Dicke model of 50 qubits with a diamagnetic term

N = 50 qubits with Pauli matrices X, Y, Z couple to an untruncated mode through q = a + a† and y = ΣXᵢ/√N. In units of a's quantum,
H = a†a + 0.125ΣZᵢ + 0.25q² + 0.2qy.
Enclose the ground energy E over all spin sectors, and ⟨q²⟩.

Bounds and percentage ranges are rounded outwards (lower ends down, upper ends up), and product states' energies are rounded up. Gaps and percentage errors come from the printed numbers.

With |A|² = A†A, a†a = |a − a†|²/4 + q²/4 − 1/2, so the commuting coordinates x = (q, y) have the potential xᵀKx/4, with K = [2, 0.4; 0.4, 0]. The qubits' splitting is Δ = 0.25. If their total spin were an oscillator (Holstein–Primakoff), the squared frequencies would be the eigenvalues of diag(1, 0.25)(K + diag(0, 0.25)), so z² − 2.0625z + 0.085 = 0 and z ≈ 0.0421, 2.02. The unrounded roots estimate E as (Σ√z − 1.25)/2 − 6.25 ≈ −6.0617357. A product state with ⟨X⟩ = 0, and each mode in its best Gaussian state, gives E ≤ −6.042893. Ritz's method on 3321 permutation-symmetric states about it gives E ≤ −6.061684, a gain of C ≈ 0.0188.

From below, subtract |A|²/4 for one operator A on each mode and each qubit, as if the ground state were a Gaussian in x.
For a: A = (a − a†) + 1.408q + 0.245y. Its commutator leaves (1.408 − 1)/2 = 0.204.
For a qubit: A = −icY + 0.502(X − y/√50) + (0.122q + 0.436y)/√50. Its own X has the weight 0.502 + (0.436 − 0.502)/50 = 0.50068, so c = 0.25/0.50068 ≈ 0.4993209 makes the commutator supply 0.125Z. In the sum over the group, Σ(X − y/√N)² = N − y² and its cross terms cancel, so the group costs 50(c² + 0.502²)/4 ≤ 6.266568.
Let W's rows be the linear forms in x that end each A. What is left of K is
K + diag(0, 0.502²) − WᵀW = [0.002652, 0.001848; 0.001848, 0.001883].
That is positive semidefinite, with the nonzero pivots 0.0027, 6.0e-4, so E ≥ 0.204 − 6.266568 = −6.062568.

With more digits, and with parts of W left out:
restriction | lower bound | gap/C | time
no x in the mode's A (adiabatic) | −6.751 | 37 | 10 ms
W diagonal | −6.265 | 11 | 10 ms
no q in the qubits' A | −6.0648 | 0.17 | 10 ms
no y in the mode's A | −6.166 | 5.5 | 10 ms
no restriction | −6.061689 | 2.7e-4 | 10 ms
The oscillator estimate is too low by 0.24% to 0.28% of C.

Re-optimized squares give H + 0.002q² ≥ −6.060198 and H − 0.002q² ≥ −6.063183. Subtracting E ≤ −6.061684 and dividing shows 0.743 ≤ ⟨q²⟩ ≤ 0.7495 in the ground state, where a's vacuum has 1.

With one thing changed, and C taken afresh in each row:
change | product state's ⟨X⟩ | its energy | oscillator estimate | E | gap/C
mode–qubit couplings × 0.25 | 0 | −6.0428932 | −6.0439615 | [−6.0439616, −6.0439613] | 2.8e-4
× 0.5 | 0 | −6.0428932 | −6.0472420 | [−6.0472405, −6.0472399] | 1.4e-4
× 0.75 | 0 | −6.0428932 | −6.0529884 | [−6.0529767, −6.0529757] | 9.9e-5
× 1.5 | 0 | −6.04289 | −6.09451 | [−6.09384, −6.09370] | 0.0028
× 2 | 0.624 | −6.234 | unstable | [−6.326, −6.289] | 0.67
each N × 4 | 0 | −24.7928932 | −24.8117357 | [−24.8117250, −24.8117227] | 1.2e-4
each N × 20 | 0 | −124.7928932 | −124.8117357 | [−124.8117341, −124.8117331] | 5.3e-5